Frustrating spins 1 and 5/2 on a pair of edge-sharing tetrahedra

Sites 1, 5, 6 have spin s = 1; sites 2, 3, 4 have spin s = 5/2. H = Σ J Sᵢ·Sⱼ over 11 bonds:
J = 2 on 1–2, 2–5, 2–6
J = 1 on 2–3, 2–4
J = x on 1–3, 1–4, 1–5, 1–6, 3–4, 5–6
As x rises from 0, bound the first point x* at which the ground state's total spin changes.

Bounds are rounded outwards (lower ones down, upper ones up), and the intercepts and slopes of the states' lines are rounded up. Percentages come from the printed bounds.

Write H = A + xB. For x ≤ 0, Lieb–Mattis applies to the sublattices {1,3,4,5,6} and {2}, of spins 3×1 + 2×5/2 = 8 and 5/2, so S = 11/2. Let E be the lowest energy with S = 11/2, and F that of the other 10 sectors. Certified diagonalization (<0.1 s) gives, at x = 0:
S | multiplets | energy ≥ | slope ⟨B⟩ ≤
3/2 | 93 | −22.039 | −3.789
5/2 | 117 | −24.252 | −0.808
7/2 | 120 | −26.546 | 3.181
9/2 | 105 | −28.888 | 8.175
11/2 | 81 | −31.262 | 14.172
13/2 | 55 | −22.608 | 14.103
15/2 | 32 | −12.477 | 14.059
17/2 | 15 | −0.801 | 14.059
The 3 sectors left out have energy ≥ −20.001.

Split B into solvable pieces, with S(…) summing spins:
  0.5 S(1,3,4)² ≥ 0
  0.5 S(1,5,6)² ≥ 0
Subtract the squares' s(s+1) terms, 2×2 + 1×8.75 = 12.75. So B ≥ −12.75. By Weyl, F ≥ −28.888 − 12.75x while E's state at x = 0 gives E ≤ −31.261 + 14.172x, so x* ≥ 2.373/26.922 ≥ 0.0881.

E and F are concave, so they lie above their chords and below their states' lines ⟨A⟩ + x⟨B⟩. The spin holds while one of E's lines is under F's chords, and has changed once one of F's lines is under E's chords. A coarse scan first finds the spin changed at x = 0.5, so start there.
x = 0.5: E ≥ −24.192 with line −31.238 + 14.096x, and F ≥ −24.966 (S = 7/2) with line −26.529 + 3.129x.
  −31.238 + 14.096x minus F's chord is −2.35 at 0 and 0.776 at 0.5, so x* ≥ 0.5×2.35/3.126 ≥ 0.375.
  S = 9/2's line from x = 0, −28.887 + 8.175x, minus E's chord is 2.375 at 0 and −0.6075 at 0.5, so x* ≤ 0.5×2.375/2.9825 ≤ 0.399.
x = 0.39: E ≥ −25.7433 with line −31.2504 + 14.1213x, and F ≥ −25.707 (S = 9/2) with line −28.8779 + 8.1311x.
  [0, 0.39] is safe: at worst, at 0.39, −25.743 < −25.707.
  −31.2504 + 14.1213x minus F's chord is −0.036093 at 0.39 and 0.77625 at 0.5, so x* ≥ 0.39 + 0.11×0.036093/0.812343 ≥ 0.3948.
  −28.8779 + 8.1311x minus E's chord is 0.036529 at 0.39 and −0.62035 at 0.5, so x* ≤ 0.39 + 0.11×0.036529/0.656879 ≤ 0.3962.
x = 0.397: E ≥ −25.6444 with line −31.2499 + 14.1198x, and F ≥ −25.65 (S = 9/2) with line −28.8775 + 8.1299x.
  −31.2499 + 14.1198x minus F's chord is −0.036178 at 0.39 and 0.0056606 at 0.397, so x* ≥ 0.39 + 0.007×0.036178/0.0418386 ≥ 0.3960.
  −28.8775 + 8.1299x minus E's chord is 0.036461 at 0.39 and −0.0055297 at 0.397, so x* ≤ 0.39 + 0.007×0.036461/0.0419907 ≤ 0.3961.

So 0.3960 ≤ x* ≤ 0.3961. The width is 0.025% of the lower end, and Weyl's bound reached 22% of that end. To first order in x, S = 9/2 would cross at (−28.888 + 31.262)/(14.172 − 8.175) ≈ 0.396. Classical spins start to cant near 0.417. Further diagonalization finds a ground state with S = 9/2 at x = 0.397; S = 7/2 at x = 0.5; S = 3/2 at x = 1; S = 1/2 at x = 1.5, 2, 3 and 5; S = 3/2 at x = 10.